Building the Kantorovich potential of three electrons on 11 sites of a kagome lattice

A finite lattice model has three electrons, at most two per site. Along two unit vectors at 60°, the sites are A (2,0), B (0,1), C (2,1), D (0,2), E (1,2), F (2,2), G (3,2), H (2,3), J (1,4), K (2,4), L (2,5):

     A
  B   C
   D E F G
        H
       J K
          L

The Coulomb pair energy 60/r is rounded to w = 60, 35, 30, 23, 20, 17, 17, 15, 14, 12, 11 at squared distances r² = 1, 3, 4, 7, 9, 12, 13, 16, 19, 25, 28. A pair on one site has w = 90. The mean occupations are ρ = A 0.2, B 0.1, C 0.3, D 0.3, E 0.4, F 0.4, G 0.3, H 0.4, J 0.3, K 0.2, L 0.1. A plan is a mixture of configurations (lists of occupied sites) with these means, and V is the least mean repulsion of any plan. No quantum state with these occupations has less.

The pair energies are
   A  B  C  D  E  F  G  H  J  K  L
A 90 35 60 30 35 30 23 20 17 15 12
B    90 30 60 35 23 17 17 17 14 11
C       90 35 60 60 35 30 23 20 15
D          90 60 30 20 23 23 17 14
E             90 60 30 35 30 23 17
F                90 60 60 35 30 20
G                   90 60 30 35 23
H                      90 60 60 30
J                         90 60 35
K                            90 60
L                               90

Given any potential u on the sites, call a configuration's repulsion minus its sum of u its net energy. If c is the lowest of the 275 net energies, averaging gives V ≥ c + Σ u_i ρ_i. Start from u = 0. The lowest configuration is BGL, so V ≥ c = 17 + 11 + 23 = 51.

If every lowest configuration has at most k electrons in a set S, but ρ(S) > k, raising u on S by δ gains δ(ρ(S) − k), until a fuller configuration ties. Each step scans many sets for an S with a large gain. It lists the configurations that are lowest, then one that ties with them soonest and its present net energy.
1. S = CEFGHJK has ρ = 2.3 but gets 1 from BGL. BCK has 2 there, at 64, so δ = 13. Now u = (0, 0, 13, 0, 13, 13, 13, 13, 13, 13, 0), c = 38, V ≥ 67.9.
2. S = ACDEFH has ρ = 2 but gets at most 1 from BCK, BGJ, BGL. CDK has 2 there, at 72 − 13 − 13 = 46, so δ = 8. Now u = (8, 0, 21, 8, 21, 21, 13, 21, 13, 13, 0), c = 30, V ≥ 75.9.
3. S = FGHJ has ρ = 1.4 but gets none from BCK, CDK. AFK has 1 there, at 75 − 8 − 21 − 13 = 33, so δ = 3. Now u = (8, 0, 21, 8, 21, 24, 16, 24, 16, 13, 0), c = 30, V ≥ 80.1.
4. S = FGH has ρ = 1.1 but gets at most 1 from AFK, AFL, AGJ, AHL, BCK, BFK, BFL, CDK, CHL. BFH has 2 there, at 100 − 24 − 24 = 52, so δ = 22. Now u = (8, 0, 21, 8, 21, 46, 38, 46, 16, 13, 0), c = 8, V ≥ 82.3.
5. S = EHJK has ρ = 1.3 but gets at most 1 from AFK, AFL, AGJ, AHL, BFH, BFK, BFL, CHL. AEH has 2 there, at 90 − 8 − 21 − 46 = 15, so δ = 7. Now u = (8, 0, 21, 8, 28, 46, 38, 53, 23, 20, 0), c = 1, V ≥ 84.4.
6. S = CEF has ρ = 1.1 but gets at most 1 from AEH, AFK, AGJ, AHL, BFH, BFK, CHL, EGJ, EHL. EFK has 2 there, at 113 − 28 − 46 − 20 = 19, so δ = 18. Now u = (8, 0, 39, 8, 46, 64, 38, 53, 23, 20, 0), c = −17, V ≥ 86.2.
7. S = D has ρ = 0.3 but gets none from AEH, AFK, BFH, BFK, CHL, EFK, EGJ, EHL. DFK has 1 there, at 77 − 8 − 64 − 20 = −15, so δ = 2. Now u = (8, 0, 39, 10, 46, 64, 38, 53, 23, 20, 0), c = −17, V ≥ 86.8.
8. S = ABCDG has ρ = 1.2 but gets at most 1 from AEH, AFK, BFH, BFK, CHL, DFK, EFK, EGJ, EHL. BCH has 2 there, at 77 − 39 − 53 = −15, so δ = 2. Now u = (10, 2, 41, 12, 46, 64, 40, 53, 23, 20, 0), c = −19, V ≥ 87.2.
9. S = ABCDEFJL has ρ = 2.1 but gets 2 from AEH, AFK, BCH, BFH, BFK, CHL, DFK, EGJ. AFJ has 3 there, at 82 − 10 − 64 − 23 = −15, so δ = 4. Now u = (14, 6, 45, 16, 50, 68, 40, 53, 27, 20, 4), c = −27, V ≥ 87.6.
10. S = CEF has ρ = 1.1 but gets 1 from AEH, AFJ, AFK, BCH, BFH, BFK, CHL, DFK, EGJ. EFK has 2 there, at 113 − 50 − 68 − 20 = −25, so δ = 2. Now u = (14, 6, 47, 16, 52, 70, 40, 53, 27, 20, 4), c = −29, V ≥ 87.8.
11. S = ACDG has ρ = 1.1 but gets at most 1 from AEH, AFJ, AFK, BCH, BFH, BFK, CHL, DFK, EFK, EFL, EGJ. CDH has 2 there, at 88 − 47 − 16 − 53 = −28, so δ = 1. Now u = (15, 6, 48, 17, 52, 70, 41, 53, 27, 20, 4), c = −30, V ≥ 87.9.
12. S = CEF has ρ = 1.1 but gets 1 from AEH, AFJ, AFK, BCH, CDH, CHL, DFK, EGJ. EFK has 2 there, at 113 − 52 − 70 − 20 = −29, so δ = 1. Now u = (15, 6, 49, 17, 53, 71, 41, 53, 27, 20, 4), c = −31, V ≥ 88.
13. S = FGH has ρ = 1.1 but gets 1 from AEH, AFJ, AFK, BCH, CDH, CHL, DFK, EFK, EFL, EGJ. BFH has 2 there, at 100 − 6 − 71 − 53 = −30, so δ = 1. Now u = (15, 6, 49, 17, 53, 72, 42, 54, 27, 20, 4), c = −32, V ≥ 88.1.

The lowest configurations can now be mixed into ρ, and such a plan attains the bound:
probability | configuration | repulsion | sum of u
0.3 | CDH | 35 + 30 + 23 = 88 | 120
0.3 | EGJ | 30 + 30 + 30 = 90 | 122
0.2 | AFK | 30 + 15 + 30 = 75 | 107
0.1 | BFH | 23 + 17 + 60 = 100 | 132
0.1 | EFL | 60 + 17 + 20 = 97 | 129
Hence V = 0.3·88 + 0.3·90 + 0.2·75 + 0.1·100 + 0.1·97 = 88.1, which is 105.2 below the mean field, ½Σ_ij w_ij ρ_i ρ_j = 193.3. Relative to that 105.2, the gap was 35% initially, 7.6% after step 3, 1.2% after step 7, 0.29% after step 10 and 0.095% after step 12.

Since c doesn't depend on ρ, the same u is a tangent bound for every other density:
charge moved | tangent bound | exact | an optimal plan
0.1 from H to B | 88.1 − 0.1·48 = 83.3 | 84.3 | 0.2 BCH + 0.2 DFK + 0.2 EGJ + 0.1 AEG + 0.1 AFJ + 0.1 CDH + 0.1 EFL
0.2 from F to A | 88.1 − 0.2·57 = 76.7 | 80.5 | 0.2 CDH + 0.2 EGJ + 0.1 AEH + 0.1 AEK + 0.1 AFK + 0.1 AGJ + 0.1 BCH + 0.1 DFL
0.2 from J to D | 88.1 − 0.2·10 = 86.1 | 88.1 | 0.3 CDH + 0.2 AEG + 0.2 DFK + 0.1 BFH + 0.1 EFL + 0.1 EGJ
0.4 from E to B | 88.1 − 0.4·47 = 69.3 | 75.2 | 0.3 BCH + 0.2 AGJ + 0.1 BFH + 0.1 BFK + 0.1 DFK + 0.1 DFL + 0.1 DGJ